Two protons and three neutrons in the 0d5/2 shell with an attraction in J = 1 pairs alone: bounds on the lowest T = 1/2 level

Two protons and three neutrons occupy one j = 5/2 orbit, a finite basis of 12 states. In MeV,
H = −n₁,
where n_J counts the pairs of angular momentum J = 0, …, 5 (isospin 1 for even J, 0 for odd). The lowest level thus has as many J = 1 pairs as its quantum numbers permit. Bound E, the lowest of the 24 levels with isospin T = 1/2 and any total spin I.

Bounds are rounded outwards (lower ones down, upper ones up). Gaps and percentages come from the printed numbers.

⟨H⟩ depends only on the mean n_J ≥ 0, so minimizing it under any conditions that every state obeys bounds E from below. There are 5·4/2 = 10 pairs, so E ≥ 10·(−1) = −10. Written as a sum over pairs, T² fixes Y = n₀ + n₂ + n₄ at T(T + 1)/2 + 3·5·3/8 = 6. These sum rules give −4.00, at n₀ = 6 and n₁ = 4.

The square of the rank-k multipole operator (k = 1, …, 5) can't be negative. Recoupled into pairs, it is G_k = 5 + 2 Σ R_k(J) n_J ≥ 0, with R_k(J) = −6(−1)^J{5/2 5/2 J; 5/2 5/2 k} (a 6j symbol). The isovector one (k ≥ 1) is G′_k = 15 + 2 (Σ_(J even) − 3 Σ_(J odd)) R_k(J) n_J ≥ 0. The SO(5) quasi-spin Casimir gives n₀ = [(5 − v)(13 − v)/4 + t(t + 1) − 3/4]/6 at seniority v and reduced isospin t. State counting allows (v, t) = (1, 1/2), (3, 3/2), (3, 1/2) and (5, 1/2), with n₀ = 2, 4/3, 5/6 and 0, so n₀ ≤ 2.

Of these 11 inequalities the minimum violates five. Each step imposes the violated one that raises the bound most. Only the closest runners-up are named, and bounds come from the unrounded minima.
1. G′₅ = 15 − (462 n₀ + 990 n₁ + 165 n₂ + 165 n₃ + 11 n₄ + 3 n₅)/231 is −99/7 there. Imposing G′₅ ≥ 0 gives E ≥ −3.44, at n₁ ≈ 3.432, n₄ = 6 and n₅ ≈ 0.5684. In its place, G₁ (which was −14) would give −3.89, G₃ (which was −9.5) would give no gain and G₅ (which was −1.3) would give no gain.
2. G′₂ = 15 + (70 n₀ − 138 n₁ + 7 n₂ + 87 n₃ − 35 n₄ − 75 n₅)/35 is −5.75 there. Imposing G′₂ ≥ 0 gives E ≥ −3.14, at n₁ = 47/15, n₂ = 1, n₃ = 13/15 and n₄ = 5. In its place, G₃ (which was −2.5) would give −3.23.
3. G₁ = 5 − (70 n₀ + 62 n₁ + 46 n₂ + 22 n₃ − 10 n₄ − 50 n₅)/35 is −0.981 there. Imposing G₁ ≥ 0 gives E ≥ −3.09, at n₀ ≈ 0.295, n₁ ≈ 3.08, n₃ ≈ 0.916 and n₄ ≈ 5.70. In its place, G₃ (which was −0.013) would give −3.14.
4. G₃ = 5 − (210 n₀ + 66 n₁ − 87 n₂ − 79 n₃ + 95 n₄ − 25 n₅)/105 is −2.0 there. Imposing G₃ ≥ 0 gives E ≥ −2.92, at n₁ = 163/56, n₂ ≈ 0.915, n₃ = 77/96, n₄ ≈ 5.08 and n₅ ≈ 0.287.
Now all 11 hold, and G′₅ is no longer tight. The linear program's multipliers give a certificate, in which no term after the first is negative in this sector. Using Σ n_J = 10,
H = −163/56 + (3/7) n₀ + (1/12) G′₂ + (9/40) G₁ + (3/20) G₃ + (1/3) (Y − 6) ≥ −163/56.
Leaving out one group at a time, the linear program falls to −3.23 without the G′_k and to −3.14 without the odd-rank G_k, and can spare seniority or the even-rank G_k.

Trial states in this sector bound E from above. The one of seniority 1, with n_J ≈ 2.00, 0.57, 1.43, 1.33, 2.57, 2.10, gives E ≤ −0.57. The best T = 1/2 vector in 36 determinants (8 ms), with n_J ≈ 0.03, 2.19, 1.53, 1.37, 4.44, 0.44, gives E ≤ −2.185. The best vector's excess of 0.735 MeV over −2.92 comes from the certificate's terms (multiplier times value in the unrounded state), led by (1/12)·4.79 for G′₂ (54%), (3/20)·1.95 for G₃ (40%) and (9/40)·0.0857 for G₁ (3%).

For O of the form a†a†a† (T1) or a†a†a (T2), the three-body terms of O†O + OO† ≥ 0 cancel, which leaves 25 matrix conditions on the n_J, of size ≤ 6. Step 4 violates eleven, above all T2 at rank 1/2 and isospin 1/2. That one implies −80 n₀ − 116 n₁ + 157 n₂ + 237 n₃ − 63 n₄ + 7 n₅ ≥ 0, where step 4 has −322, and this cut alone gives −2.41. With all 25, a minimum (uncertified) has n_J ≈ 0.00, 2.27, 1.51, 1.33, 4.49, 0.39.
conditions | E ≥ | gap | time
sum rules | −4.00 | 112% | <1 ms
linear program | −2.92 | 46% | <1 ms
+ T1 | −2.81 | 39% | 10 ms
+ T2 | −2.274 | 5.5% | 30 ms
Gaps to the upper bound are shares of the 1.614 MeV of binding below −0.571, the mean energy of all T = 1/2 states. So −2.274 ≤ E ≤ −2.185 MeV, with the lower bound from the T2 row, whose own certificate isn't printed.

Adding ⟨H⟩ ≤ −2.18 and extremizing each n_J encloses its mean in the true lowest state.
J | linear program | + T1, T2
0 | 0.00 to 1.28 | 0.00 to 0.20
1 | 2.18 to 2.92 | 2.18 to 2.28
2 | 0.24 to 3.41 | 1.23 to 1.92
3 | 0.00 to 1.82 | 0.93 to 1.70
4 | 2.59 to 5.76 | 3.88 to 4.77
5 | 0.00 to 1.82 | 0.12 to 0.89
An average state of this isospin has n₁ = 4/7, so the lowest one has at least 3.8 times as many J = 1 pairs.